Where Temple's bound loses for ¹Ag, ³B₃u and ¹B₃u in H₅³⁺ (flat bow tie, R = 2 bohr)

Two electrons move in the continuum around fixed nuclei: the equilateral triangles H(1)–H(2)–H(3) and H(1)–H(4)–H(5), of side R, point in opposite directions from H(1), in one plane, with H(2) on the same side as H(4), where R = 2. In atomic units Ĥ = h₁ + h₂ + 1/r₁₂, with h = −∇²/2 − 1/r_H(1) − 1/r_H(2) − 1/r_H(3) − 1/r_H(4) − 1/r_H(5). Energies omit the nuclear repulsion, 6·1/2 + 2·1/3.464 + 2·1/4 ≈ 4.077. The point group is D2h, with H(1) at (0, 0, 0) and H(2) at (−1.73, 1.00, 0) and the others placed by symmetry. In each of the sectors ¹Ag (totally symmetric), ³B₃u (transforming like x) and ¹B₃u, the levels are E₀ ≤ E₁ ≤ …, with each multiplet counted once. How is a trial function's residual spread over kinetic energy, and what does weighting it gain?

Bounds are rounded outwards (lower ones and ρ down, upper ones up), and gaps and percentages come from the printed numbers. Gaps, w and w·m are rounded up, and shares of ‖r‖² down.

Certified lower bounds on the levels of h include −2.5207 (1ag), −2.1075 (1b₃u), −1.6362 (2ag) and −1.0405 (2b₃u). Their sums bound the levels of Ĥ, as the repulsion is positive. Bazley's projection, 1/r₁₂ ≥ (Q r₁₂ Q)⁻¹ with Q spanned by the pairs of 31 orbitals, restores part of it:

sector | some low configurations without repulsion | Bazley's E₀ ≥ | Bazley's E₁ ≥
¹Ag | (1ag)² −5.0414, (1b₃u)² −4.2150, 1ag 2ag −4.1569 | −4.4748 | −3.8009
³B₃u | 1ag 1b₃u −4.6282, 1b₃u 2ag −3.7437, 1ag 2b₃u −3.5612 | −4.2525 | −3.3945
¹B₃u | 1ag 1b₃u −4.6282, 1b₃u 2ag −3.7437, 1ag 2b₃u −3.5612 | −4.0620 | −3.3002

For a normalized ψ of K symmetrized correlated Gaussians, λ = ⟨Ĥ⟩ is an upper bound and r = (Ĥ − λ)ψ is the residual. If λ < ρ ≤ E₁, then (Ĥ − E₀)(Ĥ − ρ) ≥ 0, which gives Temple's E₀ ≥ λ − ‖r‖²/(ρ − λ). Even with half its kinetic energy, h is certified to stay above −3.2. So with T the electrons' kinetic energy and any s > 0, Ĥ + c ≥ (T + s)/2 for c = 6.4 + s/2. Dividing the product by Ĥ + c discounts the residual's short wavelengths, and gives the weighted bound E₀ ≥ λ − μ(ρ + c)/(ρ − λ) for a certified μ ≥ 2⟨r|(T + s)⁻¹|r⟩. Both norms are rounded up far enough to cover the rounding of λ.

Both norms come from m(t) = ⟨r|exp(−tT)|r⟩, in which kinetic energies above about 1/t are damped: ‖r‖² = m(0), and μ must be at least 2∫exp(−st)m(t)dt over t > 0. That integrand is convex, so trapezoids overestimate it, and any μ ≥ Σ w·m will do. The weight w is exp(−st) times the lengths of the intervals beside t, with 2/s for the unbounded one. Each sector's first table has m for several bases, and that sum for the largest, all rounded up. Its second compares some smaller bases' gaps with their error, estimated by the height δ of their λ above the best one.

¹Ag has ρ = −3.801, s = 1 and c = 6.9:

t | m, K = 8 | m, K = 32 | m, K = 128 | w | w·m
0 | 0.444 | 0.123 | 0.0211 | 2.00×10⁻⁵ | 4.22×10⁻⁷
2×10⁻⁵ | not computed | not computed | 0.00334 | 0.000100 | 3.34×10⁻⁷
0.0001 | not computed | not computed | 0.00136 | 0.000480 | 6.53×10⁻⁷
0.0005 | not computed | 0.0227 | 0.000473 | 0.00190 | 8.99×10⁻⁷
0.002 | 0.203 | 0.00946 | 0.000174 | 0.00949 | 1.66×10⁻⁶
0.01 | 0.0869 | 0.00366 | 5.51×10⁻⁵ | 0.0476 | 2.63×10⁻⁶
0.05 | 0.0249 | 0.00116 | 1.43×10⁻⁵ | 0.181 | 2.59×10⁻⁶
0.2 | 0.00643 | 0.000269 | 2.65×10⁻⁶ | 0.778 | 2.07×10⁻⁶
1 | 0.000589 | 2.02×10⁻⁵ | 1.76×10⁻⁷ | 1.04 | 1.84×10⁻⁷

The sum is at most 1.15×10⁻⁵. With μ = 1.15×10⁻⁵ and λ = −4.4525865 the gap is 1.15×10⁻⁵·3.099/0.6515865 ≤ 0.0000547, against Temple's 0.0211/0.6515865 ≤ 0.0324. So E₀ ∈ [−4.4526412, −4.4525865].

K | λ | δ | ‖r‖² | μ | Temple gap/δ | weighted gap/δ
2 | −4.383 | 0.0696 | 0.961 | 0.143 | 24 | 11
4 | −4.427 | 0.0256 | 0.691 | 0.0547 | 43 | 11
8 | −4.4446 | 0.00799 | 0.444 | 0.0172 | 86 | 10
16 | −4.4507 | 0.00189 | 0.288 | 0.00463 | 235 | 12
32 | −4.45227 | 0.000317 | 0.123 | 0.000809 | 596 | 12

³B₃u has ρ = −3.395, s = 1 and c = 6.9:

t | m, K = 8 | m, K = 32 | m, K = 128 | w | w·m
0 | 0.370 | 0.0991 | 0.0199 | 2.00×10⁻⁵ | 3.98×10⁻⁷
2×10⁻⁵ | not computed | not computed | 0.00277 | 0.000100 | 2.77×10⁻⁷
0.0001 | not computed | not computed | 0.00106 | 0.000480 | 5.09×10⁻⁷
0.0005 | not computed | 0.0158 | 0.000330 | 0.00190 | 6.27×10⁻⁷
0.002 | 0.133 | 0.00809 | 0.000115 | 0.00949 | 1.10×10⁻⁶
0.01 | 0.0530 | 0.00301 | 3.86×10⁻⁵ | 0.0476 | 1.84×10⁻⁶
0.05 | 0.0191 | 0.000668 | 9.77×10⁻⁶ | 0.181 | 1.77×10⁻⁶
0.2 | 0.00506 | 0.000129 | 1.68×10⁻⁶ | 0.778 | 1.31×10⁻⁶
1 | 0.000440 | 8.20×10⁻⁶ | 8.89×10⁻⁸ | 1.04 | 9.25×10⁻⁸

The sum is at most 7.93×10⁻⁶. With μ = 7.93×10⁻⁶ and λ = −4.2447757 the gap is 7.93×10⁻⁶·3.505/0.8497757 ≤ 0.0000328, against Temple's 0.0199/0.8497757 ≤ 0.0235. So E₀ ∈ [−4.2448085, −4.2447757].

K | λ | δ | ‖r‖² | μ | Temple gap/δ | weighted gap/δ
2 | −4.187 | 0.0578 | 0.822 | 0.102 | 18 | 7.8
4 | −4.228 | 0.0168 | 0.600 | 0.0331 | 43 | 8.3
8 | −4.2389 | 0.00588 | 0.370 | 0.0125 | 75 | 8.8
16 | −4.2434 | 0.00138 | 0.223 | 0.00323 | 190 | 9.7
32 | −4.24457 | 0.000206 | 0.0991 | 0.000531 | 566 | 11

¹B₃u has ρ = −3.301, s = 1 and c = 6.9:

t | m, K = 8 | m, K = 32 | m, K = 128 | w | w·m
0 | 0.511 | 0.139 | 0.0268 | 2.00×10⁻⁵ | 5.36×10⁻⁷
2×10⁻⁵ | not computed | not computed | 0.00473 | 0.000100 | 4.73×10⁻⁷
0.0001 | not computed | not computed | 0.00150 | 0.000480 | 7.20×10⁻⁷
0.0005 | not computed | 0.0292 | 0.000520 | 0.00190 | 9.88×10⁻⁷
0.002 | 0.240 | 0.0120 | 0.000218 | 0.00949 | 2.07×10⁻⁶
0.01 | 0.0919 | 0.00434 | 7.11×10⁻⁵ | 0.0476 | 3.39×10⁻⁶
0.05 | 0.0261 | 0.00131 | 1.84×10⁻⁵ | 0.181 | 3.34×10⁻⁶
0.2 | 0.00719 | 0.000296 | 3.41×10⁻⁶ | 0.778 | 2.66×10⁻⁶
1 | 0.000685 | 1.32×10⁻⁵ | 1.87×10⁻⁷ | 1.04 | 1.95×10⁻⁷

The sum is at most 1.44×10⁻⁵. With μ = 1.44×10⁻⁵ and λ = −4.0331404 the gap is 1.44×10⁻⁵·3.599/0.7321404 ≤ 0.0000708, against Temple's 0.0268/0.7321404 ≤ 0.0367. So E₀ ∈ [−4.0332112, −4.0331404].

K | λ | δ | ‖r‖² | μ | Temple gap/δ | weighted gap/δ
2 | −3.949 | 0.0841 | 1.04 | 0.166 | 19 | 11
4 | −4.004 | 0.0291 | 0.789 | 0.0623 | 39 | 11
8 | −4.0242 | 0.00894 | 0.511 | 0.0188 | 79 | 10
16 | −4.0311 | 0.00204 | 0.257 | 0.00460 | 173 | 11
32 | −4.03276 | 0.000380 | 0.139 | 0.000926 | 500 | 12

At most 2.72 m(t) of ‖r‖² can lie at kinetic energies T < 1/t, so the rest lies higher. That share is shown for the largest basis, using a lower bound on its ‖r‖². The table also gives the factors by which the error and the two norms fall as K grows, and the enclosure's width relative to the ionization energy (the ion's ground energy, from a separate trial function, less this level's upper bound: −2.519 + 4.452 = 1.933 for ¹Ag, −2.519 + 4.244 = 1.725 for ³B₃u, −2.519 + 4.033 = 1.514 for ¹B₃u).

sector | share of ‖r‖² | K | δ falls by | μ by | ‖r‖² by | width | seconds for the largest basis
¹Ag | 1 − 2.72·0.00136/0.0210 ≥ 82% at T > 10000 | 8 → 32 | 25 | 21 | 3.6 | 0.0028% | 60
³B₃u | 1 − 2.72·0.00106/0.0198 ≥ 85% at T > 10000 | 8 → 32 | 29 | 24 | 3.7 | 0.0019% | 63
¹B₃u | 1 − 2.72·0.00150/0.0267 ≥ 84% at T > 10000 | 8 → 32 | 24 | 20 | 3.7 | 0.0047% | 61